Sturmian bounds for H₉⁸⁺ as a piece of the square lattice

Nuclei 1–9, each of charge 1, are fixed in the xy plane at (0,1), (1,0), (1,1), (2,1), (2,2), (2,3), (3,0), (3,1) and (4,1). An electron in ℝ³, at distances r₁, …, r₉ from them, has H = −½Δ − 1/r₁ − … − 1/r₉ in atomic units. We enclose its ground energy E.

Bounds are rounded outwards (lower ones down, upper ones up), and the ratios Mv/v up for E's lower bound and down for its upper one. Gaps and percentages of −E come from the printed bounds.

The point group C₂v makes the sites within {1,9}, {2,7} and {3,8} equivalent. The table gives the distances Rᵢⱼ, the potential of the other charges Zⱼ, and ⟨H⟩ (rounded up) in each nucleus's own 1s orbital. Distances, overlaps and matrices are shown rounded, but used unrounded.
site | to 1,9 | to 2,7 | to 3,8 | to 4 | to 5 | to 6 | Σ Zⱼ/Rᵢⱼ | 1s energy
1 | 4 | 1.41, 3.16 | 1, 3 | 2 | 2.24 | 2.83 | 3.91 | −3.98
2 | 1.41, 3.16 | 2 | 1, 2.24 | 1.41 | 2.24 | 3.16 | 4.44 | −4.40
3 | 1, 3 | 1, 2.24 | 2 | 1 | 1.41 | 2.24 | 5.43 | −4.95
4 | 2 (×2) | 1.41 (×2) | 1 (×2) | – | 1 | 2 | 5.91 | −5.31
5 | 2.24 (×2) | 2.24 (×2) | 1.41 (×2) | 1 | – | 1 | 5.20 | −4.89
6 | 2.83 (×2) | 3.16 (×2) | 2.24 (×2) | 2 | 1 | – | 3.73 | −3.88
Site 4 gives E ≤ −5.31, and merging all 9 units of charge gives E ≥ −40.5.

In the inner product of −½Δ + k²/2, k/rᵢ = Σₙ Pᵢₙ/n, where Pᵢₙ projects on the n² Sturmians of shell n about site i (hydrogen orbitals, all with exponent k). So H ≥ −k²/2 exactly when K = Σ ZᵢPᵢₙ/n is at most k (Birman–Schwinger). Past shell N, replacing 1/n by 1/(N+1) raises K and gives a lower bound on E, while replacing it by 0 gives an upper bound. As Σₙ Pᵢₙ = 1, either leaves a finite matrix.

For N = 1, K ≤ 4.5 + ½Σ ZᵢPᵢ₁, and that sum's nonzero eigenvalues are those of Mᵢⱼ = S(Rᵢⱼ)Zⱼ, with the overlap S(R) = (1+kR)e^(−kR). For a positive v, the top one lies between the least and greatest (Mv)ᵢ/vᵢ (Collatz–Wielandt). At k = 5.1, S(1) = 0.037, S(1.41) = 0.0061 and the rest are under 0.0005. Here are M, with its columns summed over equivalent sites, and a v:
M | 1,9 | 2,7 | 3,8 | 4 | 5 | 6 | v | Mv/v
1 | 1.000 | 0.006 | 0.037 | <0.001 | <0.001 | <0.001 | 1 | 1.044
2 | 0.006 | 1.000 | 0.037 | 0.006 | <0.001 | <0.001 | 1 | 1.050
3 | 0.037 | 0.037 | 1.000 | 0.037 | 0.006 | <0.001 | 1 | 1.119
4 | 0.001 | 0.012 | 0.074 | 1 | 0.037 | <0.001 | 1 | 1.125
5 | <0.001 | <0.001 | 0.012 | 0.037 | 1 | 0.037 | 1 | 1.088
6 | <0.001 | <0.001 | <0.001 | <0.001 | 0.037 | 1 | 1 | 1.038
So K ≤ 4.5 + 1.125/2 ≤ 5.1, and E ≥ −13.005.
For the upper bound, K ≥ Σ ZᵢPᵢ₁. At k = 2.15, S(1) = 0.367, S(1.41) = 0.193, S(2) = 0.072, S(2.24) = 0.047, S(2.83) = 0.016, S(3) = 0.012, S(3.16) = 0.0087 and S(4) = 0.0018. Here are M, with its columns summed over equivalent sites, and a v:
M | 1,9 | 2,7 | 3,8 | 4 | 5 | 6 | v | Mv/v
1 | 1.002 | 0.202 | 0.379 | 0.072 | 0.047 | 0.016 | 5 | 2.172
2 | 0.202 | 1.072 | 0.414 | 0.193 | 0.047 | 0.009 | 6 | 2.284
3 | 0.379 | 0.414 | 1.072 | 0.367 | 0.193 | 0.047 | 9 | 2.199
4 | 0.144 | 0.386 | 0.734 | 1 | 0.367 | 0.072 | 11 | 2.169
5 | 0.095 | 0.095 | 0.386 | 0.367 | 1 | 0.367 | 8 | 2.253
6 | 0.032 | 0.017 | 0.095 | 0.072 | 0.367 | 1 | 4 | 2.211
So K reaches 2.169 ≥ 2.15, and E ≤ −2.31125.

More shells, with k tuned, give these bounds in interval arithmetic. Only functions invariant under C₂v are needed, as the ground state is positive.
N | functions | tail 9/(N+1) | lower | upper | gap/(−E) | time
1 | 6 | 9/2 | −12.8 | −2.3 | 172% | 50 ms
2 | 21 | 3 | −7.73 | −3.67 | 66% | 50 ms
3 | 51 | 9/4 | −6.57 | −4.76 | 30% | 40 ms
4 | 99 | 9/5 | −6.26 | −5.48 | 13% | 50 ms
6 | 270 | 9/7 | −6.147 | −6.047 | 1.6% | 0.1 s
8 | 570 | 1 | −6.134 | −6.107 | 0.44% | 0.4 s
12 | 1701 | 9/13 | −6.1279 | −6.1210 | 0.11% | 4.9 s
From N = 8 to 12 the gap falls like N^−3.4. The upper bound passes site 4's −5.31 by N = 4. An uncertified Ritz calculation in 423 Gaussians gives −6.1253.

A cut only misprices the weight beyond it. Here, uncertified, are the N = 12 trial state's weights ⟨Pᵢₙ⟩ in percent, the Gaussians' ⟨1/rᵢ⟩ = −∂E/∂Zᵢ, and the same derivative of the N = 2 lower bound.
site | n=1 | 2 | 3 | 4 | 5 | 6 | n>6 | ⟨1/rᵢ⟩ | at N=2
1 | 1.2 | 6.0 | 16.9 | 26.3 | 24.8 | 14.8 | 10.0 | 0.532 | 1.14
2 | 4.3 | 15.4 | 29.5 | 29.1 | 15.2 | 4.0 | 2.5 | 0.703 | 1.24
3 | 17.1 | 29.2 | 30.0 | 16.4 | 4.7 | 1.3 | 1.3 | 1.00 | 1.59
4 | 42.6 | 39.5 | 14.5 | 2.3 | 0.7 | 0.1 | 0.3 | 1.45 | 1.94
5 | 15.2 | 31.2 | 34.3 | 15.0 | 2.7 | 0.7 | 0.9 | 0.993 | 1.43
6 | 0.8 | 4.8 | 16.2 | 29.7 | 28.9 | 13.4 | 6.2 | 0.526 | 1.09
So ⟨−½Δ⟩ ≈ −6.125 + 2×0.532 + 2×0.703 + 2×1.00 + 1.45 + 0.993 + 0.526 ≈ 1.3. Cutting only some sites from 8 shells to 2 drops the lower bound from −6.134 to −6.609 for {1,9} (7.8% of −E), −6.418 for {2,7} (4.6%), −6.366 for {6} (3.8%), −6.255 for {3,8} (2.0%), −6.182 for {5} (0.78%) and −6.144 for {4} (0.16%).

Changing the charge of {6}, at N = 8:
charge | E
0.25 | [−5.752, −5.728]
0.5 | [−5.877, −5.851]
0.75 | [−6.004, −5.978]
1 | [−6.134, −6.107]
1.25 | [−6.268, −6.240]
1.5 | [−6.408, −6.378]
E is concave in it, with slope −⟨1/r₆⟩. So the chords from 1 to 0.25 and 1.5 prove 0.47 ≤ ⟨1/r₆⟩ ≤ 0.602.